Choosing N-representability conditions beyond P, Q and G: 5 electrons in 6 orbitals of MgAs at 2.65 Å

MgAs, with its nuclei 2.65 Å apart along z. We keep 5 electrons in 6 delocalized ROHF/def2-TZVP orbitals of the doublet, named by their main parts, and freeze the other 40. Filled in the mean field: 1 = σ(Mg–As), 2 = px(As). Half filled: 3 = py(As). Empty: 4 = σ*(Mg–As) − pz(Mg), 5 = px(Mg), 6 = σ*(Mg–As) + pz(Mg).

H = Σ h_pq E_pq + ½ Σ (pq|rs)(E_pq E_rs − δ_qr E_ps), where E_pq = a_p†a_q + b_p†b_q, and a and b annihilate up and down electrons. Our bounds are for this finite model, defined by these rounded integrals, with h_pq = h_qp, (pq|rs) = (qp|rs) = (rs|pq) and all others zero. All energies are in millihartree.
h11 = −1341, h22 = −1374, h33 = −1390, h44 = −1108, h55 = −915, h66 = −1021, h14 = 233, h16 = 36, h25 = 90, h46 = −181
(11|11) = 299, (11|22) = 243, (11|33) = 243, (11|44) = 250, (11|55) = 242, (11|66) = 264, (22|22) = 347, (22|33) = 317, (22|44) = 221, (22|55) = 192, (22|66) = 252, (33|33) = 367, (33|44) = 223, (33|55) = 181, (33|66) = 255, (44|44) = 252, (44|55) = 218, (44|66) = 234, (55|55) = 247, (55|66) = 213, (66|66) = 254
(12|12) = 16, (13|13) = 14, (14|14) = 67, (15|15) = 35, (16|16) = 37, (23|23) = 19, (24|24) = 10, (25|25) = 24, (26|26) = 11, (34|34) = 10, (35|35) = 2, (36|36) = 11, (45|45) = 19, (46|46) = 45, (56|56) = 15
(11|14) = −24, (11|16) = 21, (11|25) = 5, (11|46) = 10, (22|14) = −73, (22|16) = −19, (22|25) = −48, (22|46) = 59, (33|14) = −77, (33|16) = −23, (33|25) = −42, (33|46) = 62, (44|16) = −10, (44|25) = −4, (44|46) = 1, (55|14) = 18, (55|16) = 23, (55|25) = 17, (55|46) = −11, (66|14) = −35, (66|16) = 1, (66|25) = −10, (66|46) = 25
(12|15) = 13, (12|24) = −9, (12|26) = −2, (12|45) = 6, (12|56) = 12, (13|34) = −10, (13|36) = −4, (14|16) = 10, (14|25) = 23, (14|46) = −47, (15|26) = 9, (15|45) = 19, (15|56) = 15, (16|25) = 19, (16|46) = −15, (23|35) = −5, (24|26) = 5, (24|56) = −5, (25|46) = −22, (26|56) = 2, (34|36) = 6, (45|56) = 3

How cheaply can we bound the energy E of the lowest doublet to within 2? The variational 2-RDM (two-electron reduced density matrix) lower bound, or bootstrap, is a semidefinite program. Its unknowns are the one- and two-body moments (expectation values), and it minimizes ⟨H⟩ under conditions that the true state meets. The moments that it finds, the minimizer, need not be those of any state. They can be taken real, and averaged over spin rotations and the changes of orbitals' signs that leave H unchanged. For an open shell, averaging over rotations makes the program smaller but the bound weaker. We start with the sum rules ⟨N⟩ = 5, ⟨E_pq N⟩ = 5⟨E_pq⟩ and ⟨S²⟩ = ¾, and with ⟨O†O⟩ ≥ 0 for every O that removes two electrons (the P condition), adds two (Q) or moves one (G). At each step we try further conditions, going on to larger ones, up to a limit, if none gains much. We shortlist them by their results, and from that list keep the cheapest that meets the target, or else the cheapest that gains at least half as much as the best.

For orbital 1, say, α1 = a1†a1, β1 = b1†b1, α1′ = 1 − α1, n1 = E11, m1 = 2 − n1, q1 = n1 − 1, S1 is its spin, and z1, s1 and d1 project on zero, single and double occupation. A configuration lists the number of electrons in each orbital. The upper bound comes from a truncated configuration-interaction (CI) trial state, here CI in the configurations 211100, 111200, 111101, 201110, 011102, 211001, 111002, 011120, 111020, 101111, 021110 and 101210, at −4185.01. Its main configurations, with their weights rounded down, are 211100 82.5%, 111200 13.7%, 111101 1.6%, 201110 0.89%, 011102 0.29%, 211001 0.25%. We build several such states with the help of full CI, which is affordable here, and pick one with a small error. Full CI also guides the search, by showing how much is left to gain. Numbers are computed in floating point unless they are called proved. Proved bounds are rounded outwards. Unproved energies and gains can be off by 1 in their last digit, as we round them so that they add up. Working uses the printed numbers, an expectation value given without working uses the unrounded moments, and a 0 may be a small number rounded.

Step 1. P, Q and G give −4197.31, which leaves a gap of 12.30. We show a few of the moments, rounded, in units of 10⁻⁴. We mostly pick ones that differ a lot from the trial state's, or that a test below depends on.
moment | meaning | trial state | minimizer
q2 | excess electrons in px(As) | −94 | 2602
z1 | σ(Mg–As) empty | 52 | 416
m1n6 | holes in σ(Mg–As) times electrons in orbital 6 | 332 | 831
S1·S4 | spin correlation of σ(Mg–As) and orbital 4 | −58 | −119
S2·S4 | spin correlation of px(As) and orbital 4 | −4029 | −1434
S4·S6 | spin correlation of orbital 4 and orbital 6 | 36 | −123
E41² | a pair from σ(Mg–As) to orbital 4 | 0 | −1637
Against the trial state, the minimizer changes the terms of H that move no electrons by +4.4. Among the others, it saves most on moving a pair from σ(Mg–As) to orbital 4 (−11.0), then two electrons from σ(Mg–As) and px(As) to orbital 4 and px(Mg) (−5.8), then two electrons from σ(Mg–As) and px(As) to px(Mg) and orbital 6 (−4.8).

Erdahl's T1 condition is ⟨O†O + OO†⟩ ≥ 0 for any sum O of products of three annihilators. The three-body terms cancel. T2 is like T1, but for products of a creator followed by two annihilators. The negative eigenvalues of the whole T1 matrix, over spin orbitals, add up to −4442 in those units, with most weight on products of the orbitals 145 (17%), 146 (17%), 234 (9%) and 233 (6%). Those of T2 add up to −14536, led by 1†14 (7%), 1†13 (5%), 1†12 (5%) and 5†25 (4%).

To find the numbered tests, we scan thousands of simple inequalities at the minimizer, and pick a few that it breaks, favouring short ones with a large estimated gain.

(1) While σ(Mg–As) holds one electron, the other orbitals have spin 0 or 1, to make ½ in all. Then S1·S = ½(S² + S1² − (S − S1)²) is ¾ or −¼. So S1·S ≥ −¼ s1.
⟨S1·S⟩ = ⟨¾ s1 + S1·S2 + S1·S3 + S1·S4 + S1·S5 + S1·S6⟩ = ¾(878) + (−711) + (−534) + (−119) + 49 + (−117) = −773.5
⟨¼ s1 + S1·S⟩ = ¼(878) + (−773.5) = −554, which is impossible. The trial state gives 37.

(2) X = α4 + α6 − α1′ takes integer values, so X(X − 1) ≥ 0.
⟨½X(X − 1)⟩ = ⟨α1′ − α1′α4 − α1′α6 + α4α6⟩ = 855 − 763 − 247 + 33 = −122, which is impossible. The trial state gives 19.8.

T2′ extends T2 by letting each of its two squares add its own single annihilators, on any of the same orbitals, to O. Braces limit O to some orbitals. Three sets in braces give the orbitals for each of O's three factors. We can ask that a few orbitals have a positive reduced density matrix, with only the electron numbers and spins that the other orbitals can complete. Its higher moments are new unknowns, shared with any other condition on those orbitals.
A condition's cost is its number of Lagrange multipliers: one for an equation or inequality, and r(r + 1)/2 for each spin block with r rows, which makes 2034 for P, Q and G. Its least eigenvalue is that of its matrix at the current minimizer, in the moments' units, with a row for each distinct product of operators. Its gain is the rise in the bound when we add it and solve again. A density matrix has a row for each allowed state. Higher moments are chosen to make the least eigenvalue as large as possible, even where kept conditions share them.
To search for good orbitals for a type of condition, we estimate the gains of many choices, solve with up to three of the most promising, and list the best. Other candidates may just take the orbitals of a numbered test. In all we solve with 18 conditions, and list 9.
condition | cost | least eigenvalue | gain
(2) alone | 1 | – | 0.75
(1) alone | 1 | – | 1.13
(1) for every choice of orbitals | 6 | – | 1.80
density matrix of {2,5} | 15 | −22 | 0.21
T2 on {3,5} | 39 | −92 | 0.07
T2′ on {1}†{3}{2,5} | 81 | −78 | 0.16
density matrix of {1,4,6} | 104 | −8.1 | 1.36
T1 on {1,4,5,6} | 220 | −130 | 1.22
T2 on {1,3,4,6}†{6}{1,4,6} | 246 | −110 | 0.67
We keep (1) alone, and the gap falls to 11.17.

Step 2.
moment | meaning | trial state | minimizer
q2 | excess electrons in px(As) | −94 | 3058
m1n5 | holes in σ(Mg–As) times electrons in px(Mg) | 113 | 844
S3·S5 | spin correlation of py(As) and px(Mg) | 24 | −312
E31² | a pair from σ(Mg–As) to py(As) | 0 | 159
E41² | a pair from σ(Mg–As) to orbital 4 | 0 | −1872

The negative eigenvalues of T1 add up to −4614, led by 145 (18%), 146 (17%), 233 (7%) and 225 (6%). Those of T2 add up to −12504, led by 5†25 (6%), 5†35 (5%), 1†14 (4%) and 5†36 (4%).

(3) X = α4 + α5 + α6 − α1′ takes integer values, so X(X − 1) ≥ 0.
⟨½X(X − 1)⟩ = ⟨α1′ − α1′α4 − α1′α5 − α1′α6 + α4α5 + α4α6 + α5α6⟩ = 858 − 773 − 195 − 238 + 72 + 32 + 53 = −191, which is impossible. The trial state gives 10.9.

(4) An orbital that is empty or doubly occupied acts as a spin ½ (Anderson's pseudospin), which adding a pair flips. W = ¼[(n1 − 1)(n3 − 1) + (E13² + E31²)] is a product of the pseudospins of σ(Mg–As) and py(As). It is ¼ or −¾ if neither is singly occupied, and otherwise 0. So W ≤ ¼(1 − s3).
⟨¼(1 − s3) − W⟩ = ⟨¼ − ¼ q3 − ¼ s3 + ¼ m1q3 − ½ E31²⟩ = 2500 − ¼(224) − ¼(9692) + ¼(−128) − ½(159) = −90.5, which is impossible. The trial state gives 0.

(5) The spin of px(Mg) can't pair fully with py(As) and orbital 6 at once. They have spin j ≤ 1, and its product with a spin ½ is at least −(j + 1)/2. So S5·(S3 + S6) ≥ −s5.
⟨s5 + S3·S5 + S5·S6⟩ = 167 + (−312) + (−69) = −214, which is impossible. The trial state gives 125. Mixing in 214/339 ≈ 63% of the trial state would repair it, so alone it can close at most that much of the gap.

Doublet or quartet limits O to that spin.
We solve with 38 conditions, and list 12. From a long list like this one we also drop some at random, but never the best of all.
condition | cost | least eigenvalue | gain
(4) alone | 1 | – | 0.16
(3) alone | 1 | – | 0.87
(5) alone | 1 | – | 0.30
(1) for every choice of orbitals | 6 | – | 0.67
(4) for every choice of orbitals | 30 | – | 0.24
(5) for every choice of orbitals | 60 | – | 0.50
density matrix of {1,4,6} | 104 | −8.1 | 1.12
density matrices of {1,4,6}, {3,4,5} and {3,5,6} | 312 | −20 | 1.56
T2 on {2,3,5} | 423 | −140 | 0.40
T2′ on {1,4,6} | 606 | −72 | 0.60
T1 on {1,2,4,5,6} | 875 | −163 | 2.13
quartet T2 on {2,4,5,6}†{1,3,4,5,6}{2,3,4,5,6} | 1830 | −182 | 2.04
We keep the density matrix of {1,4,6}, and the gap falls to 10.05.

Step 3.
moment | meaning | trial state | minimizer
q2 | excess electrons in px(As) | −94 | 2782
s2 | px(As) singly occupied | 9897 | 6981
z1 | σ(Mg–As) empty | 52 | 381
S3·S5 | spin correlation of py(As) and px(Mg) | 24 | −356
E41² | a pair from σ(Mg–As) to orbital 4 | 0 | −1583

The negative eigenvalues of T1 add up to −2903, led by 145 (14%), 135 (8%), 125 (8%) and 233 (6%). Those of T2 add up to −9437, led by 5†25 (9%), 5†35 (8%), 3†15 (5%) and 1†14 (5%).

(6) W = 2 S3·S5 + S2·S5 vanishes unless px(Mg) has an unpaired electron. If only orbital 3 has one too, W ≥ −3/2, and if only 2 has, W ≥ −¾. If both have, W is ¾ in the quartet and −¾ ± ½√3 in the doublets. So, rounding down, W ≥ −(13/8) s5.
⟨(13/8) s5 + 2 S3·S5 + S2·S5⟩ = (13/8)(179) + 2(−356) + (−231) ≈ −652, which is impossible. The trial state gives 215.

(7) Let T = S1 + S5, the spin of σ(Mg–As) and px(Mg), and R = S − T. They must couple to spin ½, so T·S = ½(S² + T² − R²) is 0 if T² = 0, and otherwise has these ranges: T² = ¾, −¼ to ¾; T² = 2, −½ to 1. So T² + 3 T·S ≥ 0.
⟨T²⟩ = ⟨¾ s1 + ¾ s5 + 2 S1·S5⟩ = ¾(949) + ¾(179) + 2(47) = 940
⟨T·R⟩ = ⟨S1·S2 + S1·S3 + S1·S4 + S1·S6 + S2·S5 + S3·S5 + S4·S5 + S5·S6⟩ = −415 + (−355) + (−135) + (−92) + (−231) + (−356) + (−69) + (−75) = −1728
With T·S = T² + T·R, ⟨T² + 3 T·S⟩ = ⟨4 T² + 3 T·R⟩ = 4(940) + 3(−1728) = −1424, which is impossible. The trial state gives 327. So alone it can close at most 1424/1751 ≈ 81% of the gap.

We solve with 24 conditions, and list 12.
condition | cost | least eigenvalue | gain
(7) alone | 1 | – | 0.62
(7) for every choice of orbitals | 15 | – | 0.62
density matrix of {2,3,5} | 104 | −17 | 1.52
(6) for every choice of orbitals | 120 | – | 0.59
T1 on {1,4,5,6} | 220 | −76 | 0.45
T2 on {2,3,5} | 423 | −165 | 0.52
density matrix of {1,3,4,5} | 846 | −5.3 | 2.20
T1 on {1,2,4,5,6} | 875 | −152 | 1.75
T2′ on {3,5}†{1,5,6}{3,4,5} | 1126 | −165 | 0.80
T2 on {3,5,6}†{2,5}{1,3,4,6} | 1476 | −199 | 1.16
all of T1 | 2695 | −183 | 3.10
T2′ on {1,3,4,5,6}†{3,5}{1,3,4,6} | 4285 | −168 | 1.29
We keep the density matrix of {1,3,4,5}, and the gap falls to 7.85.

Step 4.
moment | meaning | trial state | minimizer
d5 | px(Mg) doubly occupied | 30 | 151
q2 | excess electrons in px(As) | −94 | 2412
s2 | px(As) singly occupied | 9897 | 7338
S2·S5 | spin correlation of px(As) and px(Mg) | 0 | −215
E41² | a pair from σ(Mg–As) to orbital 4 | 0 | −1172
Against the trial state, the minimizer changes the terms of H that move no electrons by +3.2. Among the others, it saves most on moving a pair from σ(Mg–As) to orbital 4 (−7.9), then two electrons from σ(Mg–As) and px(As) to orbital 4 and px(Mg) (−6.1), then two electrons from σ(Mg–As) and px(As) to px(Mg) and orbital 6 (−4.5).

The negative eigenvalues of T1 add up to −1227, led by 125 (14%), 115 (9%), 126 (9%) and 116 (7%). Those of T2 add up to −5316, led by 5†25 (10%), 5†15 (5%), 5†45 (5%) and 6†36 (5%).

(8) The spin of px(Mg) can't pair fully with px(As), py(As) and orbital 4 at once. They have spin j ≤ 3/2. So S5·(S2 + S3 + S4) ≥ −(5/4) s5.
⟨(5/4) s5 + S2·S5 + S3·S5 + S4·S5⟩ = (5/4)(216) + (−215) + (−130) + (−47) = −122, which is impossible. The trial state gives 106. So alone it can close at most 122/228 ≈ 54% of the gap.

We solve with 9 conditions, and list 6.
condition | cost | least eigenvalue | gain
(8) alone | 1 | – | 0.10
density matrix of {2,3,4,5} | 846 | −2.8 | 1.04
density matrix of {1,2,4,5} | 846 | −4.6 | 2.34
all of T1 | 2695 | −129 | 1.54
T2 on {1,2,5,6}†{2,5,6}{1,2,4,5,6} | 4236 | −87 | 0.89
T2′ on {1,2,4,5,6}†{2,5}{1,2,4,6} | 4285 | −183 | 1.29
We keep the density matrix of {1,2,4,5}, and the gap falls to 5.51.

Step 5.
moment | meaning | trial state | minimizer
q2 | excess electrons in px(As) | −94 | 2374
s2 | px(As) singly occupied | 9897 | 7345
S3·S5 | spin correlation of py(As) and px(Mg) | 24 | −216
E41² | a pair from σ(Mg–As) to orbital 4 | 0 | −986
E34E63 | electrons from orbital 4 to py(As) and from py(As) to orbital 6 | −283 | −981

The negative eigenvalues of T1 add up to −1040, led by 234 (28%), 126 (12%), 125 (7%) and 233 (6%). Those of T2 add up to −3904, led by 6†26 (7%), 6†36 (7%), 6†46 (7%) and 6†35 (5%).

(9) While px(Mg) holds one electron, the other orbitals have spin 0 or 1, to make ½ in all. Then S5·S = ½(S² + S5² − (S − S5)²) is ¾ or −¼. So S5·S ≥ −¼ s5.
⟨S5·S⟩ = ⟨¾ s5 + S1·S5 + S2·S5 + S3·S5 + S4·S5 + S5·S6⟩ = ¾(344) + 24 + (−158) + (−216) + (−52) + (−76) = −220
⟨¼ s5 + S5·S⟩ = ¼(344) + (−220) = −134, which is impossible. The trial state gives 75. So alone it can close at most 134/209 ≈ 64% of the gap.

(10) This tests the amplitude for moving an electron from orbital 4 to orbital 6 with the T2 operators u = b6†a3a6, v = b5†a3a5, w = b4†a3a6 and x = b6†a3a4, writing (u,v) for ⟨u†v + vu†⟩.
(u,u) = ⟨α3α6β6′ + α3′α6′β6⟩ = ⟨β6 + α3α6 − α3β6 − α6β6⟩ = 223 + 90 − 157 − 99 = 57
(v,v) = ⟨α3α5β5′ + α3′α5′β5⟩ = ⟨β5 + α3α5 − α3β5 − α5β5⟩ = 245 + 45 − 189 − 74 = 27
(w,w) = ⟨α3β4′α6 + α3′β4α6′⟩ = ⟨β4 − α3β4 + α3α6 − β4α6⟩ = 4184 − 3319 + 90 − 50 = 905
(x,x) = ⟨α3α4β6′ + α3′α4′β6⟩ = ⟨β6 + α3α4 − α3β6 − α4β6⟩ = 223 + 857 − 157 − 50 = 873
(u,v) = ⟨−a5†b6†b5a6⟩ = −51
(u,w) = ⟨b6†b4 − b6†b4α3 − b6†b4α6⟩ = 291 − 59 − 12 = 220
(u,x) = ⟨a6†a4α3 − a6†a4β6⟩ = 275 − 12 = 263
(v,w) = ⟨−a6†b5†b4a5⟩ = −22
(v,x) = ⟨−a5†b6†b5a4⟩ = −22
(w,x) = ⟨−a6†b6†b4a4⟩ = 65
For O = 4u + 2v − w − x, (O,O) = 16(57) + 4(27) + 905 + 873 + 16(−51) − 8(220) − 8(263) − 4(−22) − 4(−22) + 2(65) = −1576, which is impossible. The trial state gives 2091. So alone it can close at most 1576/3667 ≈ 43% of the gap.

We solve with 14 conditions, and list 10.
condition | cost | least eigenvalue | gain
(10) alone | 1 | – | 0.06
(9) alone | 1 | – | 0.27
T2 on {4,5,6}†{3}{4,5,6} | 216 | −84 | 0.09
density matrix of {2,3,4,6} | 846 | −5.4 | 0.73
T2 on {2,4,6}†{2,3}{1,3,4,6} | 1266 | −113 | 0.11
T2 on {1,3,4,6} | 2380 | −79 | 0.09
all of T1 | 2695 | −168 | 0.87
quartet T2 | 4095 | −142 | 1.43
T2 on {1,2,3,4,6} | 9150 | −121 | 0.51
all of T2 | 27531 | −142 | 2.03
We keep quartet T2, and the gap falls to 4.08.

Step 6.
moment | meaning | trial state | minimizer
q2 | excess electrons in px(As) | −94 | 1766
q4 | excess electrons in orbital 4 | 1316 | −878
s2 | px(As) singly occupied | 9897 | 7905
E41² | a pair from σ(Mg–As) to orbital 4 | 0 | −746
E41E52 | electrons from σ(Mg–As) to orbital 4 and from px(As) to px(Mg) | 165 | −726

The negative eigenvalues of T1 add up to −487, led by 234 (12%), 235 (11%), 116 (10%) and 126 (8%). Those of T2 add up to −753, led by 1†23 (10%), 4†16 (5%), 5†16 (5%) and 1†33 (5%).

We solve with 6 conditions, and list 5.
condition | cost | least eigenvalue | gain
density matrices of {1,2,3}, {1,2,6}, {1,3,6} and {2,3,5} | 416 | −3.2 | 0.45
density matrix of {1,2,3,5} | 846 | −1.1 | 0.92
all of T1 | 2695 | −46 | 0.55
T2 on {1,2,4,5,6}†{1,2,3,4,5,6}{1,2,3,4,5,6} | 19140 | −40 | 0.31
all of T2 | 27531 | −47 | 0.60
We keep the density matrix of {1,2,3,5}, and the gap falls to 3.16.

Step 7.
moment | meaning | trial state | minimizer
q2 | excess electrons in px(As) | −94 | 1139
q4 | excess electrons in orbital 4 | 1316 | −137
s2 | px(As) singly occupied | 9897 | 8563
E41² | a pair from σ(Mg–As) to orbital 4 | 0 | −485
E61E52 | electrons from σ(Mg–As) to orbital 6 and from px(As) to px(Mg) | −155 | −798
Against the trial state, the minimizer changes the terms of H that move no electrons by +2.8. Among the others, it saves most on moving a pair from σ(Mg–As) to orbital 4 (−3.3), then two electrons from σ(Mg–As) and px(As) to px(Mg) and orbital 6 (−2.9), then two electrons from σ(Mg–As) and px(As) to orbital 4 and px(Mg) (−2.8).

The negative eigenvalues of T1 add up to −178, led by 126 (30%), 125 (15%), 116 (9%) and 226 (7%). Those of T2 add up to −283, led by 5†16 (10%), 6†46 (9%), 4†16 (9%) and 6†16 (8%).

We solve with 5 conditions, and list 4.
condition | cost | least eigenvalue | gain
density matrix of {1,2,4,6} | 846 | −0.79 | 0.32
all of T1 | 2695 | −40 | 0.28
T2 on {1,2,4,5,6}†{1,2,4,6}{1,2,4,5,6} | 8535 | −25 | 0.12
all of T2 | 27531 | −32 | 0.37
We keep the density matrix of {1,2,4,6}, and the gap falls to 2.84.

Step 8.
moment | meaning | trial state | minimizer
q2 | excess electrons in px(As) | −94 | 930
q4 | excess electrons in orbital 4 | 1316 | 48
s2 | px(As) singly occupied | 9897 | 8832
E41² | a pair from σ(Mg–As) to orbital 4 | 0 | −424
E61E52 | electrons from σ(Mg–As) to orbital 6 and from px(As) to px(Mg) | −155 | −749

The negative eigenvalues of T2 add up to −136, led by 5†16 (16%), 4†16 (9%), 6†46 (9%) and 6†16 (9%).

We solve with 5 conditions, and list 4.
condition | cost | least eigenvalue | gain
density matrix of {1,2,3,4} | 846 | −0.30 | 0.50
T2 on {1,2,4,5,6}†{1,2,3,4,5,6}{1,2,3,4,5,6} | 19140 | −20 | 0.13
T2′ on {1,2,3,4,5}†{1,2,3,4,5,6}{1,2,3,4,5,6} | 21378 | −103 | 1.25
all of T2 | 27531 | −23 | 0.27
We keep T2′ on {1,2,3,4,5}†{1,2,3,4,5,6}{1,2,3,4,5,6}, and the gap falls to 1.59.

These eight additions cost 28962, and meet the target. Leaving out each addition in turn would lose 0.00, 0.00, 0.01, 0.28, 0.07, 0.06, 0.06 and 1.25. So quartet T2, the costliest that the target can spare, could now be dropped, which would save 4095 and leave a gap of 1.66. For comparison, P, Q and G would leave 8.78 with all of T1 at a cost of 2695, or 1.30 with all of T2′ at a cost of 30201.

For the member of the multiplet with Sz = S, which S₊ annihilates, instead of the average over rotations, P, Q and G alone would cost 5772 and leave an energy gap of 6.53.

For the conditions that we kept, the Lagrange multipliers write H as a constant plus terms with nonnegative expectation values (a sum-of-squares certificate, too long to print). Rounding them and the trial state, checking in exact arithmetic and rounding the result outwards proves −4186.60 ≤ E ≤ −4185.00.
Evaluating the certificate in the trial state shows where the remaining gap is, rounded so as to add up: 0.27 in P, 0.02 in Q, 0.22 in G, 0.02 in the density matrix of {1,3,4,5}, 0.15 in the density matrix of {1,2,4,5}, 0.07 in quartet T2, 0.04 in the density matrix of {1,2,3,5}, 0.07 in the density matrix of {1,2,4,6} and 0.73 in T2′ on {1,2,3,4,5}†{1,2,3,4,5,6}{1,2,3,4,5,6}. The other conditions have under 0.01 each. Full CI gives −4185.68, so 0.67 of the gap is the trial state's own error.